Twelve spin-½ bosons on Haldane's sphere at 2l = 6 with softened Coulomb repulsion, total spin 4

N = 12 spin-½ bosons share the 7 orbitals of one Landau level on a sphere, a finite shell with l = 3. That is the value 2l = (1/2) N of the bosonic integer Hall ν = 2 state. With n_m the number of pairs of angular momentum 2l − m (spin triplets for even m, singlets otherwise), and Haldane's pseudopotentials V_m as coefficients,
H = 0.4026 n₀ + 0.3467 n₁ + 0.3122 n₂ + 0.2901 n₃ + 0.276 n₄ + 0.2675 n₅ + 0.2636 n₆.
These are the rounded values for 1/√(r² + 4) (in units of e²/εℓ) in the n = 0 Landau level, with r the chord in magnetic lengths ℓ and radius √3. There is no neutralizing background. Bound the lowest energy E with total spin S = 4.

Bounds are rounded outwards (lower ones down, upper ones up), and the certificate's constant down. Gaps come from the printed numbers, and the shares of the excess are rounded to sum to 100%.

The 7 numbers n_m ≥ 0 sum to 66, of which S(S + 1)/2 + 3N(N − 2)/8 = 55 are triplets. Spread evenly over the pair states they give 22.510, the mean energy of all 137,592 states with S = S_z = 4. The best S = 4 vector in 8,986 occupation states (0.9 s) gives E ≤ 21.440. Gaps to the upper bound are given as shares of the 1.070 gained below that mean.

Minimizing ⟨H⟩ over mean n_m, under conditions that every state obeys, bounds E from below. The rank-k density multipole has the square G_k = 12 + 2 Σ R_k(m) n_m ≥ 0, where the 6j symbol in R_k(m) = 7(−1)^m{3 3 6−m; 3 3 k} makes it a polynomial in x = (6 − m)(7 − m)/24 − 1: R₁ = x, R₂ = (24 x² + x − 8)/15. The spin density gives G′_k = 36 + 2 (Σ_triplet − 3 Σ_singlet) R_k n_m ≥ 0.
With G₁ alone, the minimum 21.025 has n₀ = 5/11, n₁ = 11 and n₂ = 600/11, where R₁ ≈ 0.750, 0.250, −0.167 and G₁ = 0.
With G₁ and G₂ alone, the minimum 21.395 has n₀ = 115/11, n₁ = 11, n₂ = 369/11 and n₆ = 11, where R₂ ≈ 0.417, −0.417, −0.500, 1.000 and G₁ = G₂ = 0.
With G₁, …, G₃ alone, the minimum 21.400 has n₀ ≈ 10.87, n₁ = 11, n₂ ≈ 31.32, n₄ = 95/21 and n₆ = 58/7, where R₃ ≈ 0.167, −0.500, 0.167, 0.167, −1.000 and G₁ = G₂ = G₃ = 0.
Each row gives the bound, and the multipole that its minimum violates most (relative to its constant term), both from unrounded n_m.
conditions | E ≥ | gap | worst multipole | time
G_k, k ≤ 1 | 21.025 | 39% | G₂ = −51 | <1 ms
G_k, k ≤ 2 | 21.395 | 4.2% | G₃ = −6.3 | <1 ms
G_k, k ≤ 3 | 21.400 | 3.7% | all ≥ 0 | <1 ms
all G_k, G′_k | 21.400 | 3.7% | all ≥ 0 | 2 ms
Onsager's choice, subtracting the potential's own multipole expansion, gives 21.392 (gap 4.5%).

A rounded certificate for the full linear program subtracts
0.0417 G₁ + 0.0076 G₂ + 0.0008 G₃ + 0.0004 (triplets − 55)
from H, leaving the constant −0.57920 and pair energies ≥ 0.33298. So E ≥ 66·0.33298 − 0.57920 ≥ 21.397. The best trial state's excess of 0.043 over that sits, by unrounded values, in G₂ (56%), G₃ (32%) and n₂ (3%), with the other 9% in smaller terms. The unrounded certificate, which isn't printed, proves the stronger 21.400.

In all, 21.400 ≤ E ≤ 21.440, with the lower bound from the unrounded certificate.

The mean n_m at each optimum, and the structure factor from all the unrounded n_m (uncertified):
m | x | spread evenly | linear program | best trial
0 | 0.75 | 25.54 | 10.87 | 13.46
1 | 0.25 | 5.76 | 11.00 | 7.46
2 | −0.17 | 17.68 | 31.32 | 27.93
3 | −0.50 | 3.67 | 0 | 2.02
4 | −0.75 | 9.82 | 4.52 | 10.80
5 | −0.92 | 1.57 | 0 | 1.52
6 | −1.00 | 1.96 | 8.29 | 2.81
G_k/12 for k = 1, …, 6, linear program: 0, 0, 0, 4.17, 1.17, 2.92.
Best trial: 0.00, 0.26, 1.40, 2.62, 2.31, 2.18.

The same conditions, spin by spin:
S | E ≥ | E ≤
0 | 21.397 | 21.420
1 | 21.397 | 21.436
2 | 21.398 | 21.439
3 | 21.399 | 21.435
4 | 21.400 | 21.440
5 | 21.404 | 21.458
6 | 21.414 | 21.451
No spin is excluded for the ground state. A Zeeman term −B S_z forces S = 6 when B > 0.047.